C⁵⁺ beside a point charge of −1 at a separation of 0.25: a lower bound from the local energy, built term by term

An electron moves around two fixed point charges on the z axis: A, of charge 6, at z = −0.125, and B, of charge −1, at z = 0.125. Its distances are a from A and b from B. E is the ground-state energy. In atomic units, without the constant Coulomb energy between A and B,
  H = −∇²/2 + V, with V = 1/b − 6/a.
A large variational calculation gives E ≈ −14.6116 (computed), and the continuum starts at 0. The task is to prove a lower bound without a basis set.

The configurations are |a − b| ≤ 0.25 ≤ a + b. Let c = (a² + b² − 0.0625)/(2ab), the cosine of the angle between the directions to A and B. The lowest state is unique and has no nodes, so it is a function of a and b. With Δ = ∇²,
  |∇a|² = 1, |∇b|² = 1, ∇a·∇b = c, Δa = 2/a, Δb = 2/b.

The local energy of φ = exp(−S) is
  W = Hφ/φ = V + ΔS/2 − |∇S|²/2.
For any state ψ of this form, integration by parts gives ⟨ψ|H − W|ψ⟩ = ∫|∇ψ − ψ∇φ/φ|²/2 ≥ 0, so E ≥ inf W (Barta's inequality). Here S must be finite inside the region. It may have cusps, but no kink across a surface, which would add a delta function to W. W is concave in the coefficients of S, so optimizing them is a convex problem with one constraint for each configuration, and only a few constraints are active. Adding a multiple of f to S changes W at the rate Δf/2 − ∇S·∇f. It can raise the best bound by at most its coefficient times the sum of these rates, weighted by the active constraints' Lagrange multipliers. Limits are for ε → 0⁺. Where W diverges, the constraint is that its leading coefficient is not negative, and the rates are those of that coefficient. The rates use the printed coefficients. Multipliers and optimized values are only computed. The multipliers add up to 1, apart from those where W diverges, and negligible ones are left out. “Proved” means that W ≥ the bound, with its denominators cleared, was verified rigorously for all configurations by Bernstein subdivision. Proved bounds are rounded down, and the gaps and their percentages come from the bounds and E as printed.

Start with S = αa + βb, for which
  W = (α − 6)/a + (β + 1)/b − α²/2 − β²/2 − αβc.
With β = −0.35 and α = 6.05, E ≥ −16.25 is proved, which leaves a gap of 1.6 to the computed E.
At the optimum, the active constraints are:
  (1) a = 1/ε + 0.25, b = 1/ε (far away, on the axis, on the side of B): W → −α²/2 − αβ − β²/2, multiplier 0.67
  (2) a = 0.055, b = 0.195 (between A and B, on the side of A): W = −α²/2 + αβ − β²/2 + 200α/11 + 200β/39 − 44600/429, multiplier 0.33
Constraint (1) lies on a = 1/ε + 0.125 + 0.5ℓ, b = 1/ε + 0.125 − 0.5ℓ for some ℓ, where
  W → −(α + β)²/2.

Each new term comes from a scan of simple ones, with constants sized from the variational wave function. Every candidate in turn is added, with all the coefficients roughly optimized, and one is picked by how much of the gap it closes, with a penalty for a long Δf. The other candidates shown are sampled afterwards, favouring those that gain, but leaving out any that beat it or nearly tie. Pairs of the candidates shown are tried too, though some may be skipped. A pair is kept only if it looks clearly better than those tried that include the term picked and have no tiny coefficient. The search also tries dropping a term that it added earlier, or changing any constant in it. These tries are reported only when they are adopted.

Round 1. About 55 candidates are tried for a term γf, including these:
  f = ln(0.2 + a + b), Δf = 2/(a(0.2 + a + b)) + 2/(b(0.2 + a + b)) − 2(1 + c)/(0.2 + a + b)².
  f = a/(0.3 + b), Δf = 2/(a(0.3 + b)) − 2a/(b(0.3 + b)²) − 2c/(0.3 + b)² + 2a/(0.3 + b)³.
  f = b²/(0.3 + b), Δf = 6/(0.3 + b) − 6b/(0.3 + b)² + 2b²/(0.3 + b)³.
  f = ln(0.1 + (a − b)²), Δf = 4(a − b)/(a(0.1 + (a − b)²)) − 4(a − b)/(b(0.1 + (a − b)²)) + 4(1 − c)/(0.1 + (a − b)²) + 8(a − b)²(c − 1)/(0.1 + (a − b)²)².
With all the coefficients optimized again:
  f | rates at (1), (2) | weighted sum | best γ | bound
  ln(0.2 + a + b) | 0, 52 | 17 | 0.078 | −14.99
  a/(0.3 + b) | 0, 26 | 8.6 | 0.17 | −14.86
  b²/(0.3 + b) | −5.7, 8.0 | −1.2 | −0.97 | −15.17
  ln(0.1 + (a − b)²) | 0, 22 | 7.3 | 0.047 | −15.91
Keep a/(0.3 + b), so that S = αa + βb + γa/(0.3 + b).
With γ = 0.17, β = −0.27 and α = 5.72, E ≥ −14.87 is proved, which leaves a gap of 0.26.
At the optimum, the active constraints are:
  (1) a = 0.156, b = 0.294 (on the side of A): multiplier 0.9
  (2) a = 1/ε + 0.25, b = 1/ε (far away, on the axis, on the side of B): W → −α²/2 − αβ − β²/2, multiplier 0.1

Round 2. About 50 candidates are tried for a term δf, including these:
  f = ln(a² + b²), Δf = (1 + 16a² + 16b²)/(4(a² + b²)²).
  f = a/(a + b), Δf = 2/(a(a + b)) − 2(2 + c)/(a + b)² − 2a/(b(a + b)²) + 4a(1 + c)/(a + b)³.
  f = (a − b)³, Δf = −6a²/b + 30a + 6b²/a − 30b − 12ac + 12bc.
  f = 1/(a² + b²), Δf = −(1 − 8a² − 8b²)/(2(a² + b²)³).
  f = 1/(a + b), Δf = −1/(8ab(a + b)³).
  f = (a − b)⁴, Δf = 8(a − b)³/a − 8(a − b)³/b + 24(1 − c)(a − b)².
  f = ln(1.25 − a + b), Δf = −2/(a(1.25 − a + b)) + 2/(b(1.25 − a + b)) + 2(c − 1)/(1.25 − a + b)².
With all the coefficients optimized again:
  f | rates at (1), (2) | weighted sum | best δ | bound
  ln(a² + b²) | −3.1, 0 | −2.8 | −0.0031 | −14.857
  a/(a + b) | −1.9, 0 | −1.7 | −0.011 | −14.852
  (a − b)³ | −0.39, 0 | −0.35 | −0.24 | −14.794
  1/(a² + b²) | 260, 0 | 230 | 0.000043 | −14.856
  1/(a + b) | 28, 0 | 25 | 0.0023 | −14.850
  (a − b)⁴ | 0.11, 0 | 0.099 | 0.57 | −14.819
  ln(1.25 − a + b) | −0.25, 0 | −0.23 | −0.73 | −14.704
Keep ln(1.25 − a + b), so that S = αa + βb + γa/(0.3 + b) + δ ln(1.25 − a + b).
With δ = −0.73, γ = 0.16, β = 0.201 and α = 5.2225, E ≥ −14.708 is proved, which leaves a gap of 0.096.
At the optimum, the active constraints are:
  (1) a = 0.164, b = 0.414 (on the axis, on the side of A): multiplier 0.54
  (2) a = 0.144, b = 0.227 (on the side of A): multiplier 0.27
  (3) a = 1/ε + 0.25, b = 1/ε (far away, on the axis, on the side of B): W → −α²/2 − αβ − β²/2, multiplier 0.11
  (4) a = 0.135, b = 0.115 (between A and B, on the side of B): multiplier 0.08
Constraint (1) lies on a = b − 0.25, where
  W = (3β + 2δ + 3)/(3b) + 4γ/((0.3 + b)(4b − 1)) − γ(4b − 1)/(4b(0.3 + b)²) − γ/(0.3 + b)² + γ(4b − 1)/(4(0.3 + b)³) + 4(3α − 2δ − 18)/(3(4b − 1)) − (α + β + γ/(0.3 + b) − 0.25γ(4b − 1)/(0.3 + b)²)²/2.

Round 3. About 50 candidates are tried for a term ηf, including these:
  f = ab/(0.05 + ab), Δf = −5(1 − 48a² − 20ab − 48b² + 320a³b + 320ab³)/(4ab(1 + 20ab)³).
  f = b²/(1 + b), Δf = 6/(1 + b) − 6b/(1 + b)² + 2b²/(1 + b)³.
  f = a²/(0.3 + a²), Δf = 6/(0.3 + a²) − 14a²/(0.3 + a²)² + 8a⁴/(0.3 + a²)³.
  f = (a − b)⁴.
  f = a², Δf = 6. It makes ε²W → −2η² at a = 1/ε + 0.25, b = 1/ε, so η = 0.
  f = ln(0.1 + (a − b)²).
  f = (a − b)³.
With all the coefficients optimized again:
  f | rates at (1), (2), (3), (4) | weighted sum | best η | bound
  ab/(0.05 + ab) | −7.7, −0.47, 0, 13 | −3.2 | −0.0018 | −14.701
  b²/(1 + b) | −1.2, 1.9, −5.4, 3.7 | −0.43 | −0.098 | −14.678
  a²/(0.3 + a²) | 2.3, 2.9, 0, 2.8 | 2.2 | 0.0096 | −14.694
  (a − b)⁴ | −0.23, 0.077, 0, 0.0091 | −0.10 | −0.017 | −14.703
  ln(0.1 + (a − b)²) | −11.3, 18.5, 0, 33.7 | 1.6 | 0.0010 | −14.703
  (a − b)³ | 0.69, −0.49, 0, 0.22 | 0.26 | 0.018 | −14.701
Keep b²/(1 + b), so that S = αa + βb + γa/(0.3 + b) + δ ln(1.25 − a + b) + ηb²/(1 + b).
With η = −0.1, δ = −1, γ = 0.13, β = 0.414 and α = 5.097, E ≥ −14.68 is proved, which leaves a gap of 0.068.
At the optimum, the active constraints are:
  (1) a = 0.237, b = 0.326 (on the side of A): multiplier 0.66
  (2) a = 0.27, b = 0.52 (on the axis, on the side of A): multiplier 0.26
  (3) a = 0.137, b = 0.113 (between A and B, on the side of B): multiplier 0.08
  (4) a = ε, b = 0.25 + ε (at A): εW → α + 20γ/11 − 2δ/3 − 6, multiplier 1.5

Round 4. Try other constants in the term ln(1.25 − a + b), written as ln(0.25 + k − a + b):
  k = 0.2: −14.750
  k = 0.5: −14.667
Keep k = 0.5, so that S = αa + βb + γa/(0.3 + b) + δ ln(0.75 − a + b) + ηb²/(1 + b).
With η = −0.13, δ = −0.44, γ = 0.109, β = 0.1845 and α = 5.362, E ≥ −14.67 is proved, which leaves a gap of 0.058.
At the optimum, the active constraints are:
  (1) a = 0.275, b = 0.387 (on the side of A): multiplier 0.91
  (2) a = 0.07, b = 0.18 (between A and B, on the side of A): multiplier 0.09
  (3) a = ε, b = 0.25 + ε (at A): εW → α + 20γ/11 − δ − 6, multiplier 1.2
  (4) a = 0.25 + ε, b = ε (at B): εW → β − 25γ/9 + 2δ + 1, multiplier 0.4

Round 5. About 45 candidates are tried for a term ζf, including these:
  f = 1/(a + b).
  f = ln(0.1 + a), Δf = 2/(a(0.1 + a)) − 1/(0.1 + a)².
  f = (a − b)³.
  f = ln(0.1 + a²), Δf = 6/(0.1 + a²) − 4a²/(0.1 + a²)².
With all the coefficients optimized again:
  f | rates at (1), (2), (3), (4) | weighted sum | best ζ | bound
  1/(a + b) | 20, −320, −16, −16 | −36 | −0.0012 | −14.650
  ln(0.1 + a) | −9.0, 29, 10, 0 | 6.4 | 0.0065 | −14.646
  (a − b)³ | −0.18, −1.5, 0.19, −0.19 | −0.15 | no gain (meaning under about 1% of what is left to gain)
  ln(0.1 + a²) | −5.6, 19, 0, 0 | −3.4 | −0.010 | −14.640
Keep ln(0.1 + a²), so that S = αa + βb + γa/(0.3 + b) + δ ln(0.75 − a + b) + ηb²/(1 + b) + ζ ln(0.1 + a²).
With ζ = −0.01, η = −0.238, δ = −0.576, γ = 0.0755, β = 0.362 and α = 5.2872, E ≥ −14.641 is proved, which leaves a gap of 0.029.

In all, S = 5.2872a + 0.362b + 0.0755a/(0.3 + b) − 0.576 ln(0.75 − a + b) − 0.238b²/(1 + b) − 0.01 ln(0.1 + a²)
gives E ≥ −14.641. The gap is 1.8% of the first one, and 0.20% of the binding energy. Optimized, all the terms give −14.640, and leaving out one that was added earlier would give:
  without a/(0.3 + b): −14.84
  without ln(0.75 − a + b): −14.760
  without b²/(1 + b): −14.696